Exactly solvable pieces for the SU(4) Heisenberg model on the trellis lattice, J = (1, 1, 1)

SU(4) spins, each with four colours, sit on the infinite trellis lattice (3³.4²). Its 2D cell has two sites (A1, A2), and A1(1,0) is A1 shifted by (1,0) cells. Each cell's five bonds form three symmetry classes:
class 1, J₁ = 1: A1–A1(1,0), A2–A2(1,0) (making chains)
class 2, J₂ = 1: A1–A2, A1–A2(1,0) (making chains)
class 3, J₃ = 1: A1–A2(0,1) (making dimers)
H = Σ J Pᵢⱼ counts each bond once, and Pᵢⱼ swaps two sites' colours. Bound the ground-state energy per site, e.

Decimal bounds are rounded outwards (lower ones down, upper ones up). Gaps and percentages come from the printed numbers.

Let pₖ be the mean of ⟨P⟩ over class k. The classes have 1, 1 and 1/2 bonds per site, so e = p₁ + p₂ + (1/2)p₃. An operator inequality on a small piece, averaged over its symmetry copies, constrains p₁, p₂ and p₃ in any state. Minimizing e under such constraints gives a lower bound. A piece's sites are numbered as listed. The sum C of all swaps within a set equals Σ (column − row) over the boxes of its Young diagram, which has at most four rows, and subsets' diagrams combine by the Littlewood–Richardson rule. Diagrams are given by row lengths, in the order of the C terms.

Single bonds allow −1 ≤ p₁, p₂, p₃ ≤ 1, so e ≥ −5/2, with the optimum p = (−1, −1, −1).

Stars.
(a) On the five-arm star {A1, A2, A1(1,0), A1(−1,0), A2(1,0), A2(0,1)}, P₁₂+P₁₃+P₁₄+P₁₅+P₁₆ = C(1…6) − C(2…6) has minimum −3, at [2,2,1,1] [2,2,1] (C = −5, −2) and [3,1³] [3,1,1] (C = −3, 0), and next −2, for example at [3,2,1] [3,2] (C = 0, 2). Its bonds 1–3, 1–4 (class 1), 1–2, 1–5 (class 2) and 1–6 (class 3) give 2p₁ + 2p₂ + p₃ ≥ −3, which the last optimum's −5 violates.
By (a), e = (1/2)(2p₁ + 2p₂ + p₃) ≥ −3/2, now at p = (0, −1, −1).

Simplices gain nothing, as p = (0, −1, −1) still satisfies the one inequality kept for these pieces: p₁ + 2p₂ ≥ −3, from equal weights on the triangle {A1, A2, A2(1,0)}.

Complete multipartite pieces gain nothing, as p = (0, −1, −1) still satisfies both inequalities kept for these pieces: 2p₁ + 2p₂ ≥ −4, from equal weights on the square {A1, A2, A1(−1,0), A2(1,0)} (opposite corners first); and 2p₁ + 2p₃ ≥ −4, from equal weights on the square {A1, A2(1,1), A1(1,0), A2(0,1)} (opposite corners first).

Pieces with weighted inner bonds gain nothing, as p = (−1/5, −4/5, −1) has the same energy and satisfies the earlier ones and all 27 inequalities kept for these pieces, which aren't listed here.

Trial states give upper bounds.
A group of n sites, antisymmetrized in n colours, has P = −1 inside. Between groups of n and m sites with s colours in common, ⟨P⟩ = s/(nm).
Colour {A1, A1(1,0), A2(1,0)} with 1,2,3 and {A2, A1(−1,0), A2(−1,0)} with 1,2,4, and repeat by (2,−1) and (1,1). Then p₁ = (2 × (−1) + 4 × 2/9)/6 = −5/27, p₂ = (4 × (−1) + 2 × 2/9)/6 = −16/27 and p₃ = 2/9, so e ≤ −2/3 < −0.6666.
Colour {A1, A2, A1(−1,0), A2(1,0)} with 1,2,3,4, and repeat by (2,0) and (1,−1). Then p₁ = (2 × (−1) + 2 × 1/4)/4 = −3/8, p₂ = (3 × (−1) + 1/4)/4 = −11/16 and p₃ = 1/4, so e ≤ −15/16 = −0.9375.
Random colours have e = 5/8, and the second state gains 25/16 on that.

Each row keeps the pieces above it, except in the last column. Gaps run from the exact fractions above to the −15/16 of the second state, relative to that gain.
pieces added | inequalities kept for these pieces (the strongest for each left side) | e ≥ | gap | e ≥ from these and single bonds
single bonds | 6 | −2.5000 | 100% | −2.5000
stars | 13 | −1.5000 | 36% | −1.5000
simplices | 1 | −1.5000 | 36% | −2.5000
complete multipartite pieces | 2 | −1.5000 | 36% | −2.5000
pieces with weighted inner bonds | 27 | −1.5000 | 36% | −2.5000
Of the inequalities kept in all rows together, 39 aren't printed above, as no bound in the table needs them.

So −1.5000 ≤ e ≤ −0.9375. With e ≤ −15/16, single bonds and the lettered inequalities force p₁ ≤ 0.563; p₂ ≤ 0.563.

With unweighted pieces alone, the bound depends on the number of colours as follows:
colours | inequalities that decide | e ≥
2 | 2p₁ + 2p₂ + p₃ ≥ −1 (five-arm star) | −1/2
3 | 2p₁ + 2p₂ + p₃ ≥ −2 (five-arm star) | −1
4 | 2p₁ + 2p₂ + p₃ ≥ −3 (five-arm star) | −3/2
5 | 2p₁ + 2p₂ + p₃ ≥ −4 (five-arm star) | −2
6 or 8 | p₁ ≥ −1 (bond); p₂ ≥ −1 (bond); p₃ ≥ −1 (bond) | −5/2